The saturation field of the spin-(1, ½) XXZ two-leg ladder with single-ion anisotropy

Each cell n ∈ ℤ has spins aₙ and bₙ of lengths 1 and ½ (ħ = 1), and

H = H₀ − h Sᶻ_total, with H₀ = Σₙ [−(aˣₙaˣₙ₊₁ + aʸₙaʸₙ₊₁) − (bˣₙbˣₙ₊₁ + bʸₙbʸₙ₊₁) − 2 (aᶻₙaᶻₙ₊₁ + bᶻₙbᶻₙ₊₁) + aˣₙbˣₙ + aʸₙbʸₙ + 2 aᶻₙbᶻₙ − (aᶻₙ)²].

Bracket h_sat, the least h at which the polarized state is a ground state.

Bounds and percentage ranges are rounded outwards (lower ends down, upper ends up), but values after ≈ are rounded to the nearest. Excesses come from the printed numbers.

The polarized state has ⟨H₀⟩ = −2 × 1 − 2 × 1/4 + 2 × 1/2 − 1 = −2.5 per cell. A magnon (one spin lowered by a step) of momentum k costs an eigenvalue of h + T, where the Hermitian matrix T has

T_aa = 4 − 2 cos k, T_bb = −cos k, T_ab = 0.5√2.

With u = cos k, det(h + T) = h² − 3uh + 4h + 2u² − 4u − 0.5. This is h² + h − 2.5 at k = 0 and h² + 7h + 5.5 at k = π. Over all k, the largest root in h occurs at k = 0. Below it a magnon lowers the energy, so h_sat ≥ h₁ = (−1 + √11)/2 ≈ 1.15831.

For each spin let ν = s − Sᶻ and β = S⁺/√(2s). Then, summing the quadratic form over sites, H = const + β†(h + T)β + V, with

V = Σₙ [−2 [ν(aₙ)ν(aₙ₊₁) + ν(bₙ)ν(bₙ₊₁)] + 2 ν(aₙ)ν(bₙ) + (h + 2) ν(aₙ)(ν(aₙ) − 1)/2].

Magnons attract through ν(aₙ)ν(aₙ₊₁) and ν(bₙ)ν(bₙ₊₁), so h₁ might not suffice.

N magnons that change H₀ by E prove h_sat ≥ −E/N. A site named twice is lowered twice. On Bloch sums of the magnon pairs b₁a₂, b₁b₂, b₁b₃ and b₁b₄ with momentum 0, H₀ changes by [[4, 0.5√2, 0, 0], [0.5√2, −2, −1, 0], [0, −1, 0, −1], [0, 0, −1, 0]], with lowest level at most −2.5418, so h_sat ≥ 1.2709, above h₁. Each row below limits the span from the first magnon to the last, in sites ordered a₁, b₁, a₂, …, which cramps the larger N.

N | greatest span | states | momentum | mean span | h_sat ≥ | above h₁?
2 | 48 | 97 | 0 | 2.8 | 1.36209 | yes
3 | 24 | 600 | 0 | 4.6 | 1.53616 | yes
4 | 12 | 644 | 0 | 6.5 | 1.65429 | yes
5 | 8 | 404 | 0 | 8.0 | 1.65674 | yes
6 | 6 | 144 | 0 | 5.1 | −0.14849 | no

The five magnons favour b₁b₂b₃b₄b₅ (96%), b₁b₂b₃b₄a₅ (1.4%) and b₁b₂b₃a₄b₅ (0.85%), with the rest spread over other configurations. A matrix-product state of bond dimension 16 has ⟨H₀⟩ ≤ −4.566133 and ⟨Sᶻ⟩ ≥ 0.499999 per cell, which gives h_sat ≥ (−2.5 + 4.566133)/(1.5 − 0.499999) ≥ 2.06613.

From above, H is the sum of the translates of

K = −(aˣ₁aˣ₂ + aʸ₁aʸ₂) − (bˣ₁bˣ₂ + bʸ₁bʸ₂) − 2 (aᶻ₁aᶻ₂ + bᶻ₁bᶻ₂) + (1/2) (aˣ₁bˣ₁ + aʸ₁bʸ₁ + aˣ₂bˣ₂ + aʸ₂bʸ₂) + aᶻ₁bᶻ₁ + aᶻ₂bᶻ₂ − (1/2) [(aᶻ₁)² + (aᶻ₂)²] − h[(1/2) (aᶻ₁ + aᶻ₂ + bᶻ₁ + bᶻ₂)],

whose polarized state lies below all its states with 1, 2, 3 and 4 magnons beyond h ≈ 1.158, 2.0705, 0.186 and 1.035 respectively (no larger number needs more than the highest of these), so h_sat ≤ 2.0705. Longer runs of sites, and added terms that cancel between translates, give these upper bounds:

best cluster tried of each length | equal shares | best terms added | excess over 2.06613 | time
a₁…b₂ | 2.0705 | 2.0705 | 0.21% | 0.07 s
b₁…b₃ | 2.425 | 2.06677 | 0.031% | 0.1 s
a₁…b₃ | 2.0714 | 2.06677 | 0.031% | 0.2 s
b₁…b₄ | 2.358 | 2.06624 | 0.0053% | 0.7 s

So 2.06613 ≤ h_sat ≤ 2.06624, which exceeds h₁ by 78.3 to 78.4%. The lower bound comes from the matrix-product state, and the upper from the row b₁…b₄, by separate certificates that are not printed.

With coupling g on (aᶻₙ)², and 2, 3 and 4 magnons kept within spans of only 32, 16 and 10 sites, which can understate or hide their binding:

g | h₁ | reached at | from 2 to 4 magnons | best upper bound on b₁…b₄
−0.25 | (−1 + √113)/8 ≈ 1.2038 | k = 0 | 1.6645 (N = 4) | 2.0741
−0.5 | (−1 + √33)/4 ≈ 1.1861 | k = 0 | 1.6598 (N = 4) | 2.0713
−1.5 | (−3 + √57)/4 ≈ 1.1375 | k = 0 | 1.6452 (N = 4) | 2.0620
−2 | (−2 + 3√2)/2 ≈ 1.1213 | k = 0 | 1.6397 (N = 4) | 2.0582
−3 | (−3 + 3√3)/2 ≈ 1.0981 | k = 0 | 1.6307 (N = 4) | 2.0519